An infinite dimerized chain of F, with a cell of 5.6 bohr and model ions

The chain runs along x with period a = 5.6 bohr, and each cell holds F at ±(0.225, 0, 0), given as (x/a, y, z) with y and z in bohr. The atoms are clamped model ions, with Z = 7, r_c = 0.49 for F. They repel as point charges, and attract an electron by −Z[erf(2r/r_c + 2) + erf(2r/r_c − 2)]/2r. Electrons, N = 14 per cell, move in all of three-dimensional space with kinetic energy p²/2 and repulsion 1/r (atomic units). Bound the ground-state energy per cell, e, in the limit of long periodic supercells. Then do the same for a second geometry (two-leg ladder), with N = 14. That chain runs along x with period a = 2.8 bohr, and each cell holds F at ±(0, 1.4, 0), given as (x/a, y, z) with y and z in bohr.

Bounds are rounded outwards (lower ones down, upper ones up). Gaps, percentages and bounds on energy differences come from the printed numbers.

From below. Replace the repulsion by erf(r/s)/r with s = 0.96, which is smaller and has a positive Fourier transform. Its energy then lies above its tangent at any reference charge (Onsager). Neutralize each ion by Gaussian clouds ∝ exp(−r²/w²), with the charges 3.8 (w = 0.96) + 3.2 (w = 1.7). The electrons become independent, and a cloud of charge q adds q erf(r/√(w² + s²))/r to its ion's potential, which makes it short-ranged:

r | 0.3 | 0.6 | 1 | 2 | 3
F | 1.8 | −3.8 | −2.6 | −0.31 | −0.034

The constants per cell are −N/(s√π) = −8.228 for the electrons' self-energy, −26.876 for the clouds', and 2.564 from the leftover repulsions Σqq′ erfc(d/√(w² + w′² + s²))/d between sites at distance d. They come from these pairs, at unrounded d:

pair | d | number per cell | energy
F–F | 2.520 | 1 | 1.848
F–F | 3.080 | 1 | 0.706
F–F | 5.600 | 2 | 0.010
others | – | – | 1×10⁻⁵

Neumann walls can only lower the levels, so cut space at a centred tube of cross-section 8 × 8. Outside it the potential exceeds −0.0061, so nothing there lies below the Fermi level, −0.0225. Each screened ion's potential is negative from the walls on, so adding its mirror images lowers the potential inside and makes it periodic. Those bands are certified with 4515 cosine and plane waves, where a Schur complement for the others costs 0.014, and on 12 k-points, where concavity in k costs 0.015. With both allowances they sum to at least −9.512, and the occupied ones, with all but the farthest waves' part of that complement, are:

band | parity | near k = 0 | sampled range | electrons | energy
1 | even in y, even in z | −1.744 | −1.744 to −1.693 | 2 | −3.441
2 | even in y, even in z | −1.257 | −1.427 to −1.257 | 2 | −2.691
3 | even in y, even in z | −0.771 | −0.771 to −0.336 | 2 | −1.153
4 | odd in y, even in z | −0.459 | −0.459 to −0.384 | 2 | −0.851
5 | even in y, odd in z | −0.459 | −0.459 to −0.384 | 2 | −0.851
6 | odd in y, even in z | −0.022 | −0.222 to −0.022 | 1.83 | −0.242
7 | even in y, odd in z | −0.022 | −0.222 to −0.022 | 1.83 | −0.242
8 | even in y, even in z | 0.003 | −0.070 to 0.055 | 0.34 | −0.023
The energies total −9.494. Concavity, the farthest waves and rounding take off another 0.018.

From above. Take Bloch orbitals that vanish on the walls (3964 waves, periodic parts frozen around each of 4 k-points). Confining the electric field to the tube can only raise its energy (Thomson), which bounds the electrostatics by an Ewald sum over mirror images, whose cores only repel. The freezing damps exchange at separation r by no more than a factor 1 − (r/12)², and what lies beyond is negative and dropped.

trial state | kinetic | ions and Hartree ≤ | exchange ≤ | e ≤ | time
unpolarized | 17.016 | −45.854 | −6.555 | −35.39 | 2 s

The lower bound depends on the clouds as follows, each with its own s. The sums list the three constants in the order above, and gaps are relative to the trial state's exchange energy.

clouds | s | constants + bands | e ≥ | gap to −35.39, over 6.555 | time
points (w = 0) | 1.6 | −4.937 − 34.557 + 0.607 − 8.998 | −47.89 | 191% | 3 s
7 (w = 1.3) | 0.98 | −8.060 − 26.539 + 2.279 − 9.811 | −42.14 | 103% | 3 s
3.8 (w = 0.96) + 3.2 (w = 1.7) | 0.96 | −8.228 − 26.876 + 2.564 − 9.512 | −42.06 | 102% | 3 s

At fixed clouds, s trades two losses, measured here in the best trial state: the dropped repulsion erfc(r/s)/r, mirror images included, and the energy of the density's fluctuations about its mean.

s | dropped repulsion | fluctuations | constants + bands | e ≥
0.43 | 0.582 | 12.3 | −18.369 − 29.899 + 1.873 − 3.781 | −50.18
0.67 | 1.45 | 6.27 | −11.789 − 28.687 + 2.112 − 5.589 | −43.96
0.96 | 2.99 | 3.37 | −8.228 − 26.876 + 2.564 − 9.512 | −42.06
1.2 | 4.61 | 2.23 | −6.582 − 25.267 + 3.084 − 14.103 | −42.87
1.4 | 6.13 | 1.65 | −5.642 − 23.931 + 3.619 − 18.268 | −44.23

The walls can also be moved in. The spreads are the electrons' uncertified rms y and z.

tube | potential outside ≥ | e ≥ (Neumann) | spread | e ≤ (Dirichlet) | spread
5 × 5 | −0.21 | −42.85 | some at the floor | −34.50 | 0.810, 0.810
6 × 6 | −0.069 | −42.24 | some at the floor | −35.13 | 0.863, 0.863
8 × 8 | −0.0061 | −42.06 | 0.876, 0.876 | −35.39 | 0.916, 0.916

So −42.06 ≤ e ≤ −35.39, a gap of 0.476 per electron. Per cell it is 102% of the trial exchange energy and 19% of the upper bound's size. Narrowing the tube to 5 × 5 costs 0.79 below and 0.89 above, and there the proved floor outside, which is not sharp, limits the Fermi level. At s = 0.96 the two losses make up 44.8% and 50.5% of the gap, and the band sum's allowances 0.4%, which leaves 4.3% for the rest.

The second chain. With s = 0.92 and the clouds 5.6 (w = 1.1) + 1.4 (w = 2.3), the pair terms include 3.883 from 3 F–F at 2.800, 0.435 from 2 F–F at 3.960, 0.033 from 2 F–F at 5.600 and 0.011 from 2 F–F at 6.261. In a tube of 10 × 8, the floor outside is −0.026 and the bands fill to that floor:

band | parity | near k = 0 | sampled range | electrons | energy
1 | even in y, even in z | −1.932 | −1.932 to −1.532 | 2 | −3.531
2 | odd in y, even in z | −1.689 | −1.689 to −1.272 | 2 | −3.036
3 | even in y, even in z | −0.775 | −1.009 to −0.619 | 2 | −1.546
4 | odd in y, even in z | −0.241 | −0.801 to −0.154 | 2 | −0.781
5 | even in y, odd in z | −0.642 | −0.642 to −0.232 | 2 | −0.946
6 | even in y, even in z | −0.021 | −0.546 to 0.007 | 1.48 | −0.584
7 | odd in y, odd in z | −0.416 | −0.416 to −0.020 | 1.91 | −0.500
8 | odd in y, even in z | 0.105 | −0.111 to 0.179 | 0.52 | −0.035
The floor takes the other 0.09 of the 14 electrons, with energy −0.002. The energies total −10.961. Concavity, the farthest waves and rounding take off another 0.017.

trial state | kinetic | ions and Hartree ≤ | exchange ≤ | e ≤ | time
unpolarized | 18.337 | −46.507 | −6.777 | −34.94 | 11 s

clouds | s | constants + bands | e ≥ | gap to −34.94, over 6.777 | time
points (w = 0) | 1.6 | −4.937 − 34.557 + 0.711 − 9.783 | −48.57 | 201% | 7 s
7 (w = 1.3) | 0.94 | −8.403 − 26.777 + 3.063 − 9.913 | −42.03 | 105% | 7 s
5.6 (w = 1.1) + 1.4 (w = 2.3) | 0.92 | −8.585 − 26.761 + 4.362 − 10.978 | −41.97 | 104% | 7 s

s | dropped repulsion | fluctuations | constants + bands | e ≥
0.41 | 0.590 | 13.0 | −19.265 − 29.522 + 3.408 − 4.837 | −50.22
0.64 | 1.49 | 6.62 | −12.342 − 28.434 + 3.730 − 6.762 | −43.81
0.92 | 3.17 | 3.56 | −8.585 − 26.761 + 4.362 − 10.978 | −41.97
1.2 | 5.43 | 2.18 | −6.582 − 24.928 + 5.298 − 16.975 | −43.19
1.4 | 7.33 | 1.62 | −5.642 − 23.616 + 6.167 − 21.822 | −44.92

tube | potential outside ≥ | e ≥ (Neumann) | spread | e ≤ (Dirichlet) | spread
7 × 5 | −0.36 | −43.22 | some at the floor | −33.86 | 1.58, 0.806
9 × 7 | −0.060 | −42.03 | some at the floor | −34.86 | 1.66, 0.882
10 × 8 | −0.026 | −41.97 | some at the floor | −34.94 | 1.69, 0.888

So −41.97 ≤ e ≤ −34.94, a gap of 0.502 per electron. Per atom, the second energy minus the first lies between −3.29 and 3.56, though the upper bounds alone differ by 0.23.